Two-electron density-matrix bounds for BiH₃⁺, (7e, 7o)

The model geometry is C3v, with these bond lengths in Å: each Bi–H 1.76. Angle: H1–Bi–H2 109°. H is the Coulomb Hamiltonian of 7 electrons in the 7 natural orbitals of a ²A′ CASSCF/def2-SVP (core potential on Bi) solution, with 9 inner orbitals (6 a′, 3 a″) kept full. This finite model is defined by its integrals in double precision, and its lower bounds say nothing about the continuum.

Orbitals (Cs labels; main atomic weights):
1 (a′): σ(Bi–H); Bi 6s 70%, H 1s 27%
2 (a′): σ(Bi–H1); Bi 6p 44%, H1 1s 35%
3 (a″): σ(Bi–H2, Bi–H3); H2/H3 1s 53%, Bi 6p 44%
4 (a′): on Bi; Bi 6p 72%, H 1s 15%
5 (a′): σ*(Bi–H); H 1s 55%, Bi 6p 25%
6 (a′): σ*(Bi–H1); Bi 6p 52%, H1 1s 30%
7 (a″): σ*(Bi–H2, Bi–H3); Bi 6p 52%, H2/H3 1s 45%

The determinant Φ with occupations |2221000⟩ and unpaired spins up lies at −214.9358 hartree. E is H's lowest doublet eigenvalue, in millihartree (mEh) from there, and −E will be called the correlation energy. How closely does each positivity condition bound E, and what does it forbid?

Energy bounds are rounded outwards (lower ones down, upper ones up). The gaps and percentages that follow come from the printed numbers, and are rounded down where marked ≥.

⟨H⟩ is linear in the one- and two-electron density matrices (the moments), so its minimum under conditions that every state obeys is a lower bound, here certified in interval arithmetic. The minimizing moments are called the optimum. With annihilators a, occupations n = a†a and their total N, ⟨B†B⟩ ≥ 0 for any linear combination B of monomials aa (D), a†a† (Q) or a†a (G). For aaa (T1) or a†aa (T2), the three-electron terms cancel in ⟨B†B + BB†⟩ ≥ 0. With S_z = S = 1/2, the sum rules are ⟨X(N↑ − 4)⟩ = ⟨X(N↓ − 3)⟩ = ⟨XS₊⟩ = 0 for X = 1 or a†a. They fix 6 ↑↑, 12 ↑↓ and 3 ↓↓ electron pairs, and 3, 12 and 6 hole pairs. The 923 distinct moments fill blocks of these sizes.
operators | A′ | A″
D, Q, ΔS_z = 0 | 29 | 20
D, Q, ΔS_z = ±1 | 11 | 10
G, ΔS_z = 0 | 58 | 40
G, ΔS_z = ±1 | 29 | 20
T1, ΔS_z = ±1/2 | 75 | 72
T1, ΔS_z = ±3/2 | 15 | 20
T2, ΔS_z = ±1/2 | 260 | 230
T2, ΔS_z = ±3/2 | 75 | 72

H couples Φ by V = 69 mEh to a function with occupations |2111101⟩ that lies Δ = 1102 above it, so those two alone reach about Δ/2 − √(V² + Δ²/4) = −4.3. Full CI (404 ²A′ functions) gives a state Ψ with the leading weights |2221000⟩ 0.940, |2111101⟩ 0.0049, |2021020⟩ 0.0047, |2201002⟩ 0.0047, |2201200⟩ 0.0043, |2021200⟩ 0.0043 and occupations 1.986, 1.950, 1.950, 1.004, 0.049, 0.031, 0.031. Ψ proves E ≤ −59.5435 and is numerically exact, so a lower bound's gap to that is its own slack. Among cheaper upper bounds, CISD (89 functions) gives −57.0, CISDT (239 functions) gives −57.97 and CISDTQ (361 functions) gives −59.517, with excitations counted by orbital occupations.

In the ladder, Pauli caps each spin orbital at one electron. An eigenvalue is the least value of a condition's mean square over B with coefficients of norm 1, and the last column has those below −10⁻⁵ of the next two conditions, at each optimum.
conditions | E ≥ | gap | gap over −E | seconds | eigenvalues
D | −1893 | 1833.4565 | 3079% | 0.6 | Q −1.5, G −3.8
D+Pauli | −1299 | 1239.4565 | 2082% | 0.4 | Q −0.97, G −2.4
DQ | −113.2 | 53.6565 | 90% | 0.4 | G −0.13, T1 −0.076
DG | −70.68 | 11.1365 | 19% | 0.6 | Q −0.018, T1 −0.020
DQG | −67.39 | 7.8465 | 13% | 0.7 | T1 −0.010, T2 −0.015
DQG+T1 | −61.203 | 1.6595 | 2.8% | 1.7 | T2 −0.0017
DQG+T2 | −59.6156 | 0.0721 | 0.12% | 9.4 | T1 −0.00002
DQG+T1+T2 | −59.6148 | 0.0713 | 0.12% | 9.6 | –

D alone lets orbital 1 [σ(Bi–H)] hold 3.27 electrons, and Pauli closes 32% of the D gap.

The D+Pauli optimum violates Q, for example on orbitals 3 [σ(Bi–H2, Bi–H3)] and 4 [on Bi]. For B = a†₃↑a†₄↑, B†B = (1−n₃↑)(1−n₄↑) = 1 − n₃↑ − n₄↑ + n₃↑n₄↑ has the rounded mean 0.000 in Ψ, but −0.409 in that optimum. In all, Q closes 96% of the D+Pauli gap. Imposing this inequality alone gains next to nothing. All of Q on these 2 orbitals gains next to nothing.

The DQ optimum violates G, for example on orbital 1 [σ(Bi–H)]. For B = a†₁↑a₁↓, B†B = (1−n₁↑)n₁↓ = n₁↓ − n₁↑n₁↓ has the mean 0.004 in Ψ, but −0.015 in that optimum. In all, G closes 85% of the DQ gap. Imposing this inequality alone gives E ≥ −111.7, or 3.3% of the gain from G.

The DG optimum violates Q, for example on orbitals 1 [σ(Bi–H)], 2 [σ(Bi–H1)], 3 [σ(Bi–H2, Bi–H3)], 5 [σ*(Bi–H)], 6 [σ*(Bi–H1)] and 7 [σ*(Bi–H2, Bi–H3)]. Take B₁ = a†₂↑a†₆↑, B₂ = a†₃↑a†₇↑ and B₃ = a†₁↑a†₅↑.
rounded mean of | Ψ | DG
B₁†B₁ = (1−n₂↑)(1−n₆↑) = 1 − n₂↑ − n₆↑ + n₂↑n₆↑ | 0.0137 | 0.0082
B₂†B₂ = (1−n₃↑)(1−n₇↑) = 1 − n₃↑ − n₇↑ + n₃↑n₇↑ | 0.0137 | 0.0082
B₃†B₃ = (1−n₁↑)(1−n₅↑) = 1 − n₁↑ − n₅↑ + n₁↑n₅↑ | 0.0030 | 0.0009
B₁†B₂ = a₆↑a₂↑a†₃↑a†₇↑ = a†₃↑a†₇↑a₆↑a₂↑ | 0.0033 | 0.0031
B₁†B₃ = a₆↑a₂↑a†₁↑a†₅↑ = a†₁↑a†₅↑a₆↑a₂↑ | 0.0037 | 0.0039
B₂†B₃ = a₇↑a₃↑a†₁↑a†₅↑ = a†₁↑a†₅↑a₇↑a₃↑ | −0.0037 | −0.0039
For B = B₁ − B₂ − 2B₃, the last column gives ⟨B†B⟩ = 0.0082 + 0.0082 + 4×0.0009 − 2×0.0031 − 4×0.0039 − 4×0.0039 = −0.0174, against 0.0032 in Ψ. In all, Q closes 30% of the DG gap. Imposing this 3×3 block alone gives E ≥ −70.58, or 3.0% of the gain from Q. All of Q on these 6 orbitals gives E ≥ −69.20, or 45% of that gain.

The DQG optimum violates T1, for example on orbitals 2 [σ(Bi–H1)], 4 [on Bi], 5 [σ*(Bi–H)] and 6 [σ*(Bi–H1)]. Take B₁ = a₆↓a₅↓a₂↑ and B₂ = a₆↓a₄↓a₂↑ (braces are anticommutators).
rounded mean of | Ψ | DQG
{B₁†, B₁} = n₂↑n₅↓n₆↓ + (1−n₂↑)(1−n₅↓)(1−n₆↓) = 1 − n₂↑ − n₅↓ − n₆↓ + n₂↑n₅↓ + n₂↑n₆↓ + n₅↓n₆↓ | 0.0080 | 0.0049
{B₂†, B₂} = n₂↑n₄↓n₆↓ + (1−n₂↑)(1−n₄↓)(1−n₆↓) | 0.0102 | 0.0046
{B₁†, B₂} = [n₂↑n₆↓ − (1−n₂↑)(1−n₆↓)]a†₅↓a₄↓ = −(1 − n₂↑ − n₆↓)a†₅↓a₄↓ | −0.0064 | −0.0070
In the last column the cross term's size exceeds the Cauchy–Schwarz limit √(0.0049×0.0046) = 0.0047. For B = B₁ + B₂, ⟨B†B + BB†⟩ = 0.0049 + 0.0046 − 2×0.0070 = −0.0045, against 0.0054 in Ψ. In all, T1 closes 79% of the DQG gap. Imposing this 2×2 block alone gives E ≥ −67.37, or 0.3% of the gain from T1. All of T1 on these 4 orbitals gives E ≥ −67.14, or 4.0% of that gain.

The DQG optimum violates T2, for example on orbitals 1 [σ(Bi–H)], 4 [on Bi] and 5 [σ*(Bi–H)]. Take B₁ = a†₅↓a₄↑a₁↑, B₂ = a†₁↓a₅↑a₄↑ and B₃ = a†₁↓a₅↑a₁↑.
rounded mean of | Ψ | DQG
{B₁†, B₁} = n₁↑n₄↑(1−n₅↓) + (1−n₁↑)(1−n₄↑)n₅↓ = n₅↓ + n₁↑n₄↑ − n₁↑n₅↓ − n₄↑n₅↓ | 0.9700 | 0.9699
{B₂†, B₂} = (1−n₁↓)n₄↑n₅↑ + n₁↓(1−n₄↑)(1−n₅↑) | 0.0073 | 0.0103
{B₃†, B₃} = n₁↑(1−n₁↓)n₅↑ + (1−n₁↑)n₁↓(1−n₅↑) | 0.0046 | 0.0025
{B₁†, B₂} = [n₄↑ + (1−n₄↑)]a†₁↑a†₁↓a₅↓a₅↑ = a†₁↑a†₁↓a₅↓a₅↑ | −0.0276 | −0.0353
{B₁†, B₃} = [n₁↑ + (1−n₁↑)]a†₁↓a†₄↑a₅↓a₅↑ = a†₁↓a†₄↑a₅↓a₅↑ | −0.0284 | −0.0452
{B₂†, B₃} = [(1−n₁↓)n₅↑ − n₁↓(1−n₅↑)]a†₄↑a₁↑ = −(n₁↓ − n₅↑)a†₄↑a₁↑ | −0.0022 | −0.0032
For B = B₁ + 5B₂ + 11B₃, the last column gives ⟨B†B + BB†⟩ = 0.9699 + 25×0.0103 + 121×0.0025 − 10×0.0353 − 22×0.0452 − 110×0.0032 = −0.1695, against 0.5663 in Ψ. In all, T2 closes 99.1% of the DQG gap. Imposing this 3×3 block alone gives E ≥ −67.37, or 0.3% of the gain from T2. All of T2 on these 3 orbitals gives E ≥ −67.17, or 2.8% of that gain.

T2 closes 96% of the DQG+T1 gap. Its eigenvalue −0.0017 at that optimum belongs to B = 0.22 a†₆↑a₅↑a₂↓ − 0.22 a†₇↑a₅↑a₃↓ + 0.21 a†₅↑a₆↑a₂↓ − 0.21 a†₅↑a₇↑a₃↓ + 0.21 a†₅↓a₆↓a₂↓ + …

The optima's moments, here and above, are uncertified. In this selection, n with no arrow counts both spins, and S is an orbital's spin.
rounded mean of | Ψ | DQG+T1+T2 | DQG+T1 | DQG | DQ
n₁ | 1.986 | 1.986 | 1.986 | 1.977 | 1.947
n₂, n₃ | 1.950 | 1.950 | 1.947 | 1.947 | 1.925
n₄ | 1.004 | 1.004 | 1.005 | 1.004 | 1.022
n₅ | 0.049 | 0.049 | 0.051 | 0.051 | 0.069
n₆, n₇ | 0.031 | 0.031 | 0.032 | 0.037 | 0.056
a†₆↑a†₆↓a₂↓a₂↑ | −0.069 | −0.069 | −0.071 | −0.080 | −0.132
a†₅↑a†₅↓a₂↓a₂↑ | −0.065 | −0.065 | −0.065 | −0.073 | −0.085
a†₅↑a†₅↓a₁↓a₁↑ | −0.028 | −0.028 | −0.032 | −0.035 | −0.075
S₅·S₆ | −0.008 | −0.008 | −0.007 | −0.005 | −0.007
S₂·S₃ | −0.007 | −0.007 | −0.006 | −0.003 | −0.003

So −59.6148 ≤ E ≤ −59.5435. CISD provably holds at least 57.0/67.39 ≥ 84.5% of the correlation energy by DQG, and 57.0/59.6148 ≥ 95.6% by DQG+T1+T2.